Lattice gas on the ruby lattice, with V₁, V₂, V₃, V₄ and V₆

The infinite ruby lattice has sites (−1,−1), (2,−1), (1,1), (3,1), (−1,2), (1,3), repeated with periods (5,0) and (0,5), with metric R² = x² + xy + y². Each site has an occupation n = 0 or 1, and H = Σ V nᵢnⱼ, counting each pair once, with couplings labelled by symmetry class.

class | R² | example | pairs per site
1 | 3 | (2,−1) to (1,1) | 1
2 | 4 | (1,1) to (3,1) | 1
3 | 7 | (4,−1) to (1,1) | 1
4 | 9 | (−2,1) to (1,1) | 1
6 | 13 | (1,1) to (4,2) | 2

Bound the least energy per site E₀ at each density θ from 0 to 1/2, for (V₁, V₂, V₃, V₄, V₆) = (10, 3, 5, 3, −1), (10, 2, 1, 1, −1), (5, 2, 2, −3, 2) and (6, 4, 1, 1, 1).

With spatial averages θ = ⟨n⟩ and P = ⟨nᵢnⱼ⟩, the energy per site is E = V₁P₁ + V₂P₂ + V₃P₃ + V₄P₄ + 2V₆P₆. An inequality that holds in every state of a small cluster can be averaged over all the cluster's symmetry images. That makes it a linear constraint on these moments in any configuration, periodic or not. Below, a, b, c, … are the values on a cluster's sites, in order, and brackets give the classes of their pairs. Coexisting domains of two structures attain the chord between their points (θ, E). Kanamori's method proves a chord to be E₀ by writing E minus the chord as a sum of nonnegative terms.

For (10, 3, 5, 3, −1), E = 10P₁ + 3P₂ + 5P₃ + 3P₄ − 2P₆. A search of periodic cells suggests these structures, with moments (θ, P₁, P₂, P₃, P₄, P₆):
I: the empty lattice; (0, 0, 0, 0, 0, 0); E = 0
II: particles only at (6,−2), (−1,−1), (1,1), (4,2), (−3,4), (3,6), with periods (10,0), (0,10) (24-site cell); (1/4, 0, 0, 0, 0, 1/8); E = −1/4
III: particles only at (−1,−1), (1,1), (8,1), (4,2), (2,4), (1,8), with periods (5,5), (−5,10) (18-site cell); (1/3, 0, 1/6, 0, 0, 1/6); E = 1/6
IV: particles only at (−1,−3), (−1,−1), (1,1), (−1,2), (2,4), (3,6), with periods (5,0), (−5,10) (12-site cell); (1/2, 1/6, 1/6, 1/6, 1/6, 1/3); E = 17/6

On the 4-site cluster a (2,−1), b (4,−1), c (1,1), d (1,3) [ac in class 1; ab, cd in 2; bc in 3; ad, bd in 6], the integer N = a+b+c−d has ⟨N⟩ = 2θ and ⟨N²⟩ = 4θ + 2P₁ + 2P₃ − 4P₆, so N(N−1) ≥ 0 gives L₁ = θ + P₁ + P₃ − 2P₆ ≥ 0.
Chord I–II is exact, as E + θ = L₁ + 9P₁ + 3P₂ + 4P₃ + 3P₄ ≥ 0.
On the rectangle a (2,−1), b (4,−1), c (1,1), d (3,1) [ac, bd in 1; ab, cd in 2; ad, bc in 3], N = a+b+c+d has ⟨N⟩ = 4θ and ⟨N²⟩ = 4θ + 4P₁ + 4P₂ + 4P₃, so (N−1)(N−2) ≥ 0 gives L₂ = 1 − 4θ + 2P₁ + 2P₂ + 2P₃ ≥ 0.
Chord II–III is exact, as E − (5θ − 3/2) = L₁ + (3/2)L₂ + 6P₁ + P₃ + 3P₄ ≥ 0.
On (1,−2), (−2,1), (1,1) [all pairs in class 4], (a+b+c−1)(a+b+c−2) ≥ 0 gives L₃ = 1 − 3θ + 3P₄ ≥ 0.
On (−2,1), (1,1), (−1,2) [ac, bc in 1; ab in 4], (a+b+c−1)(a+b+c−2) ≥ 0 gives L₄ = 1 − 3θ + 2P₁ + P₄ ≥ 0.
On a (2,−1), b (4,−1), c (1,1), d (3,1), e (1,3) [ac, bd in 1; ab, cd, ce, de in 2; ad, bc in 3; ae, be in 6], N = a+b+c+d−e has ⟨N⟩ = 3θ and ⟨N²⟩ = 5θ + 4P₁ + 4P₃ − 4P₆, so (N−1)(N−2) ≥ 0 gives L₅ = 1 − 2θ + 2P₁ + 2P₃ − 2P₆ ≥ 0.
Chord III–IV is exact, as E − (16θ − 31/6) = (3/2)L₂ + (1/6)L₃ + (5/2)L₄ + L₅ ≥ 0.

So at chemical potential μ the ground state has θ = 1/4 for −1 < μ < 5 and θ = 1/3 for 5 < μ < 16. A linear program at fixed θ also bounds E₀, starting from the range that the one-site moment leaves each term alone (Fréchet's inequalities). The table gives its bound at the θ of II, III and IV as larger clusters are admitted, and the worst gap there, relative to the 35/18 by which III beats a random arrangement with the same θ, which has E = 19/9.

θ | 1/4 | 1/3 | 1/2 | gap
each term alone (Fréchet) | −1/2 | −2/3 | −1 | 197%
plus L on ≤ 3 sites | −1/2 | −2/3 | 1/2 | 120%
plus L on ≤ 4 sites | −1/4 | 1/6 | 5/2 | 17%
plus L on ≤ 5 sites | −1/4 | 1/6 | 17/6 | 0

For (10, 2, 1, 1, −1), E = 10P₁ + 2P₂ + P₃ + P₄ − 2P₆. The candidates are:
I: θ = 0, E = 0
II: θ = 1/4, E = −1/4
V: particles only at (−1,−1), (1,1), (2,4), (3,6), with periods (5,0), (−5,10) (12-site cell); (1/3, 0, 0, 1/6, 0, 1/6); E = −1/6
VI: particles only where y ≡ 1, 4, 7, 8 mod 10 (12-site cell); (1/2, 0, 1/6, 1/3, 1/2, 1/3); E = 1/2

Chord I–II is exact, as E + θ = L₁ + 9P₁ + 2P₂ + P₄ ≥ 0.
On (1,1), (4,2), (2,4) [bc in 2; ab, ac in 6], (b+c−a)(b+c−a−1) ≥ 0 gives L₆ = θ + P₂ − 2P₆ ≥ 0.
Chord II–V is exact, as E − (θ − 1/2) = (1/2)L₂ + L₆ + 9P₁ + P₄ ≥ 0.
Chord V–VI is exact, as E − (4θ − 3/2) = (1/2)L₂ + L₄ + L₆ + 7P₁ ≥ 0.
So θ = 1/4 for −1 < μ < 1 and θ = 1/3 for 1 < μ < 4. At θ = 1/2 the linear program's bound, with Fréchet's inequalities always kept, drops from 1/2 to 1/4 without L₂, 1/6 without L₄ and 0 without L₆. No other single L matters there.

For (5, 2, 2, −3, 2), E = 5P₁ + 2P₂ + 2P₃ − 3P₄ + 4P₆. The candidates are:
I: θ = 0, E = 0
VII: particles only where 4x − y ≡ 2, 14 mod 15 (18-site cell); (1/6, 0, 0, 0, 1/6, 0); E = −1/2
VIII: particles only where 4x − y ≡ 2, 4, 7, 14 mod 15 (18-site cell); (1/3, 0, 1/6, 0, 1/3, 0); E = −2/3
IX: particles only where x ≡ 2, 4 mod 5 (6-site cell); (1/2, 0, 1/2, 0, 1/2, 0); E = −1/2

On (−2,1), (1,1) [in class 4], L₇ = ⟨a(1−b)⟩ = θ − P₄ ≥ 0.
Chord I–VII is exact, as E + 3θ = 3L₇ + 5P₁ + 2P₂ + 2P₃ + 4P₆ ≥ 0.
On a (2,−1), b (4,−1), c (1,1), d (3,1), e (−1,2), f (4,2), g (1,3), k (2,4), add these lines, whose means follow the arrows:
  f − (c + d + g + k) → −3θ
  ac + df + gk → 3P₁
  2ab + cd + cg + dg + fk → 6P₂
  dk → P₃
  −ae − 2bf → −3P₄
  ag + bg + cf + ck + de → 5P₆
  ek − af → 0, in a further class 7, with R² = 19
Over 2⁸ states the least sum is −1, so L₈ = 1 − 3θ + 3P₁ + 6P₂ + P₃ − 3P₄ + 5P₆ ≥ 0.
Chord VII–VIII is exact, as E − (−θ − 1/3) = 2L₇ + (1/3)L₈ + 4P₁ + (5/3)P₃ + (7/3)P₆ ≥ 0.
Chord VIII–IX is exact, as E − (θ − 1) = L₂ + 3L₇ + 3P₁ + 4P₆ ≥ 0.
So θ = 1/6 for −3 < μ < −1 and θ = 1/3 for −1 < μ < 1. At θ = 1/2 the linear program's bound drops from −1/2 to −5/6 without L₂. No other single L matters there.

For (6, 4, 1, 1, 1), E = 6P₁ + 4P₂ + P₃ + P₄ + 2P₆. The candidates are:
I: θ = 0, E = 0
X: particles only where x ≡ 2 mod 5 (6-site cell); (1/6, 0, 0, 0, 0, 0); E = 0
XI: particles only where x + y ≡ 2, 3 mod 5 (6-site cell); (1/3, 0, 0, 1/3, 0, 0); E = 1/3
XII: particles only where 3x − 2y ≡ 1, 2, 4, 11, 13, 14 mod 15 (18-site cell); (4/9, 0, 1/9, 5/18, 1/3, 2/9); E = 3/2
VI: θ = 1/2, E = 13/6

Chord I–X is exact, as E = 6P₁ + 4P₂ + P₃ + P₄ + 2P₆ ≥ 0.
On a (1,−4), b (3,−4), c (−1,−3), d (4,−3), e (1,−2), f (−3,−1), g (−1,−1), k (2,−1), l (4,−1), m (−4,1), o (−2,1), p (1,1), r (3,1), s (−1,2), t (−4,3), u (1,3), v (−3,4), w (−1,4), add:
  −(a + b + c + d + f + l + m + r + t + u + v + w) − 2(e + g + k + o + p + s) → −24θ
  2(eg + ek + go + kp + os + ps) + ac + bd + fm + lr + tv + uw → 18P₁
  ab + ae + be + cf + cg + dk + dl + fg + kl + mo + mt + ot + pr + pu + ru + sv + sw + vw → 18P₂
  ag + bk + ce + de + fo + gm + kr + lp + ov + pw + st + su → 12P₃
  eo + ep + gk + gs + ks + op → 6P₄
  ad + af + ak + bc + bg + bl + cm + co + dp + dr + ef + el + ft + gt + ku + lu + ms + mv + ow + pv + rs + rw + tw + uv → 24P₆
Over 2¹⁸ states the least sum is −4, so L₉ = 2 − 12θ + 9P₁ + 9P₂ + 6P₃ + 3P₄ + 12P₆ ≥ 0.
Chord X–XI is exact, as E − (2θ − 1/3) = (1/6)L₉ + (9/2)P₁ + (5/2)P₂ + (1/2)P₄ ≥ 0.
On (1,1), (3,1), (1,3) [all pairs in class 2], (a+b+c−1)(a+b+c−2) ≥ 0 gives L₁₀ = 1 − 3θ + 3P₂ ≥ 0.
On (1,1), (3,1), (−1,2) [ac in 1; ab in 2; bc in 6], (a+b+c−1)(a+b+c−2) ≥ 0 gives L₁₁ = 1 − 3θ + P₁ + P₂ + P₆ ≥ 0.
On a (2,−1), b (1,1), c (3,1), d (−1,2), e (1,3) [ab, bd in 1; bc, be, ce in 2; ac, de in 3; ad in 4; ae, cd in 6], N = a+2b+c+d+e has ⟨N⟩ = 6θ and ⟨N²⟩ = 8θ + 8P₁ + 10P₂ + 4P₃ + 2P₄ + 4P₆, so (N−2)(N−3) ≥ 0 gives L₁₂ = 3 − 11θ + 4P₁ + 5P₂ + 2P₃ + P₄ + 2P₆ ≥ 0.
Chord XI–XII is exact, as E − ((21/2)θ − 19/6) = (1/2)L₄ + (1/6)L₁₀ + L₁₁ + (1/2)L₁₂ + 2P₁ ≥ 0.
Chord XII–VI is exact, as E − (12θ − 23/6) = (1/2)L₂ + L₄ + (1/3)L₁₀ + 2L₁₁ + P₁ ≥ 0.
So θ = 1/6 for 0 < μ < 2, θ = 1/3 for 2 < μ < 21/2 and θ = 4/9 for 21/2 < μ < 12. At θ = 1/2 the linear program's bound drops from 13/6 to 23/12 without L₄ and 89/48 without L₁₁. No other single L matters there.

The searches whose results were kept took 1 s.